Quantum Max Cut on a graph with 12 vertices and 18 edges

On 12 qubits, hᵢⱼ = (1 − SWAPᵢⱼ)/2 projects on a singlet. Bound the top eigenvalue λ of Σ hᵢⱼ over the 18 edges 1–2, 1–11, 2–3, 3–4, 3–5, 4–5, 4–9, 4–10, 5–6, 5–12, 6–7, 6–12, 7–8, 8–9, 9–10, 10–11, 10–12, 11–12.

Bounds are rounded outwards (lower ones down, upper ones up). Percentages come from the printed bounds, and the share of λ that the matching achieves is rounded down.

Any state's score bounds λ from below. A maximum cut, {1,3,5,7,9,10,12} | {2,4,6,8,11}, misses 3–5, 5–12, 9–10, 10–12, and scores 14/2 as a product state. Singlets on the matching 1–11, 2–3, 4–5, 6–12, 7–8, 9–10 leave 1/4 on the other edges, and score 6 + 12/4 = 9.

From above, a star of d edges has Σh ≤ (d+1)/2, so the positive parts of 2⟨h⟩ − 1 form a fractional matching. Its dual, yᵢ + yⱼ ≥ 1 with y = 1/2 on every vertex, gives λ ≤ (18 + 6)/2 = 12.

Squares of Hermitian operators are nonnegative, and expand by h² = h and {hᵢⱼ, hᵢₖ} = (hᵢⱼ + hᵢₖ − hⱼₖ)/2. Images are under the 8 symmetries generated by (4 5)(6 9)(7 8)(10 12) and (1 7)(2 8)(3 9)(5 10)(6 11).
  (6 − 2h₁,₂ − 5h₁,₁₁)² = 36 − 15h₁,₂ − 30h₁,₁₁ − 5h₂,₁₁, weight 1, 4 images
  (3 − 2(h₃,₄ + h₃,₅ + h₄,₅))² = 9 − 6(h₃,₄ + h₃,₅ + h₄,₅), weight 5, 4 images
The weighted sum is ≥ 0, with constant 4×36 + 4×5×9 = 324. Dropping non-edges, each coefficient of −h should reach 30:
  1–2, 7–8: 2×15 = 30
  1–11, 2–3, 6–7, 8–9: 30
  8 edges like 3–4: 5×6 = 30
  4–5, 4–10, 5–12, 10–12: 5×6 = 30
So λ ≤ 324/30 = 10.8.

Diagonalization certifies 10.07724 ≤ λ ≤ 10.07725. Measured from the lower end, the stars are 19% off and these squares 7.2%. At level k of a hierarchy, a semidefinite program finds the best sum of squares of degree-k polynomials in Paulis or swaps:
  Pauli level 1 (13 moments): λ ≤ 13.5001, 34% off
  swap level 1 (225 moments): λ ≤ 10.3495, 2.7% off
  Pauli level 2 (225 moments, 0.2 s): λ ≤ 10.1864, 1.1% off
  swap level 1 plus products of two edges (811 moments, 1 s): λ ≤ 10.07741, 0.0017% off

Uncertified ⟨h⟩ at swap level 1 (in brackets, the top eigenstate), for one edge of each symmetry class: 0.60 (0.57) on 1–2, 0.82 (0.87) on 1–11, 0.43 (0.35) on 3–4, 0.62 (0.67) on 4–5.

Total spin 6 scores 0. For each lower total spin S, the top eigenvalue, and its bound from swap level 1 with ⟨hS²⟩ = S(S+1)⟨h⟩ imposed:
  S = 5, irrep [11,1], dimension 12 − 1 = 11: 3; bound 3.068
  S = 4, irrep [10,2], dimension 66 − 12 = 54: 5.262; bound 5.630
  S = 3, irrep [9,3], dimension 220 − 66 = 154: 7.038; bound 7.642
  S = 2, irrep [8,4], dimension 495 − 220 = 275: 8.655; bound 9.120
  S = 1, irrep [7,5], dimension 792 − 495 = 297: 9.537; bound 10.092
  S = 0, irrep [6,6], dimension 924 − 792 = 132: 10.077; bound 10.345
Only S = 0 and 1 have bounds reaching λ.

By the printed squares alone, the matching achieves 9/10.8 ≥ 83.3% of λ.